Three electrons in a tilted box, in one dimension

Three electrons (ħ = m = 1) move in the continuum between hard walls at x = ±8, in the potential v(x) = 0.1x. They have the softened Coulomb repulsion w(r) = 1/√(r² + 0.0625). E is the lowest doublet, and E′ the lowest quartet.

Bounds, including those on w, one-electron levels and Onsager's cost, are rounded outwards (lower ones down, upper ones up). Gaps come from the printed numbers.

The lowest one-electron levels are:
orbital | free wavenumber | energy to first order in v | certified at least
1 | (1/16)π | 0.019 + 0 | −0.401
2 | (1/8)π | 0.077 + 0 | −0.101
3 | (3/16)π | 0.173 + 0 | 0.144
4 | (1/4)π | 0.308 + 0 | 0.360
Dropping w gives E ≥ −2 × 0.401 − 0.101 = −0.903, and w ≥ w(16) ≥ 0.062 for each of three pairs raises that to −0.717.

Onsager: w is positive definite, so the three electrons with countercharges 0.4, 0.4 and 0.2 at −6.25, −3 and 1.75 have energy ≥ 0, self-terms included. In place of their repulsion, v gains 0.4w(|x + 6.25|) + 0.4w(|x + 3|) + 0.2w(|x − 1.75|), at a cost of ½(3 + 0.4² + 0.4² + 0.2²)w(0) + 0.16w(3.25) + 0.08w(4.75) + 0.08w(8) ≤ 6.796. The new levels give E ≥ 2 × 0.382 + 0.476 − 6.796 = −5.556, worse than dropping w.

A preliminary trial state gives E ≤ 0.49. Bazley's inequality w ≥ P[P(w + c)⁻¹P]⁻¹P − c holds for any projection P and shift c > 0. If P keeps the orbital products with energy under the cutoff 0.49 + 3c, all others stay at or above 0.49, and a finite matrix gives the bound. Projected singly, the pairs in the orbitals (1,1,2), even or odd under exchange, would trade means for harmonic means:
pair | number | ⟨w⟩ | 1/⟨1/(w + 0.05)⟩ − 0.05
(1,1) even | 1 | 1.285 | 0.749
(1,2) odd | 1.5 | 0.706 − 0.316 ≈ 0.390 | 0.318
(1,2) even | 0.5 | 0.706 + 0.316 ≈ 1.022 | 0.495
First order is about −0.903 + 1.285 + 1.5 × 0.390 + 0.5 × 1.022 ≈ 1.478. The cutoff 0.64 keeps 38 doublets and gives 0.468. The best trial state's main configurations in the first eight orbitals have these uncertified weights.
orbitals | energy | in that matrix's lowest state | in the best trial state
(1,1,3) | −2 × 0.401 + 0.144 = −0.658 | 0.3205 | 0.2546
(1,1,4) | −2 × 0.401 + 0.360 = −0.442 | 0.1927 | 0.1811
(1,2,4) | −0.401 − 0.101 + 0.360 = −0.142 | 0.0936 | 0.1192
(2,2,3) | −2 × 0.101 + 0.144 = −0.058 | 0.0847 | 0.0946
(1,1,2) | −2 × 0.401 − 0.101 = −0.903 | 0.1014 | 0.0693
(1,2,3) | −0.401 − 0.101 + 0.144 = −0.358 | 0.0457 | 0.0594
(2,2,4) | −2 × 0.101 + 0.360 = 0.158 | 0.0395 | 0.0514
all others | – | 0.1219 | 0.1704

Rayleigh–Ritz gives upper bounds, and gaps are relative to w's effect, 1.39.
c | cutoff | states | lower | upper | gap | time
0.05 | 0.64 | 38 | 0.468 | 0.502 | 2.4% | 60 ms
0.3 | 1.39 | 92 | 0.477 | 0.490 | 0.94% | 70 ms
1 | 3.49 | 361 | 0.4824 | 0.4870 | 0.33% | 0.29 s
2 | 6.49 | 953 | 0.4842 | 0.4862 | 0.14% | 1.4 s
So 0.4842 ≤ E ≤ 0.4862. The trial state has ⟨Σw⟩ ≈ 0.800 and largest natural occupations 1.472, 0.997, 0.471, 0.042.

The same method encloses the other state.
state | bound without w | main orbitals and weight | lower | upper | minus E
lowest quartet | −0.358 | (1,2,3), 50% | 0.51368 | 0.51399 | [0.02748, 0.02979]

Other repulsions give:
w | E | E′ − E
0.1/√(r² + 0.0625) | [−0.6774, −0.6753] | [0.42225, 0.42439]
0.25/√(r² + 0.0625) | [−0.3889, −0.3820] | [0.27660, 0.28364]
0.5/√(r² + 0.0625) | [−0.0140, −0.0055] | [0.12620, 0.13497]
1.5/√(r² + 0.0625) | [0.8424, 0.8436] | [0.00699, 0.00861]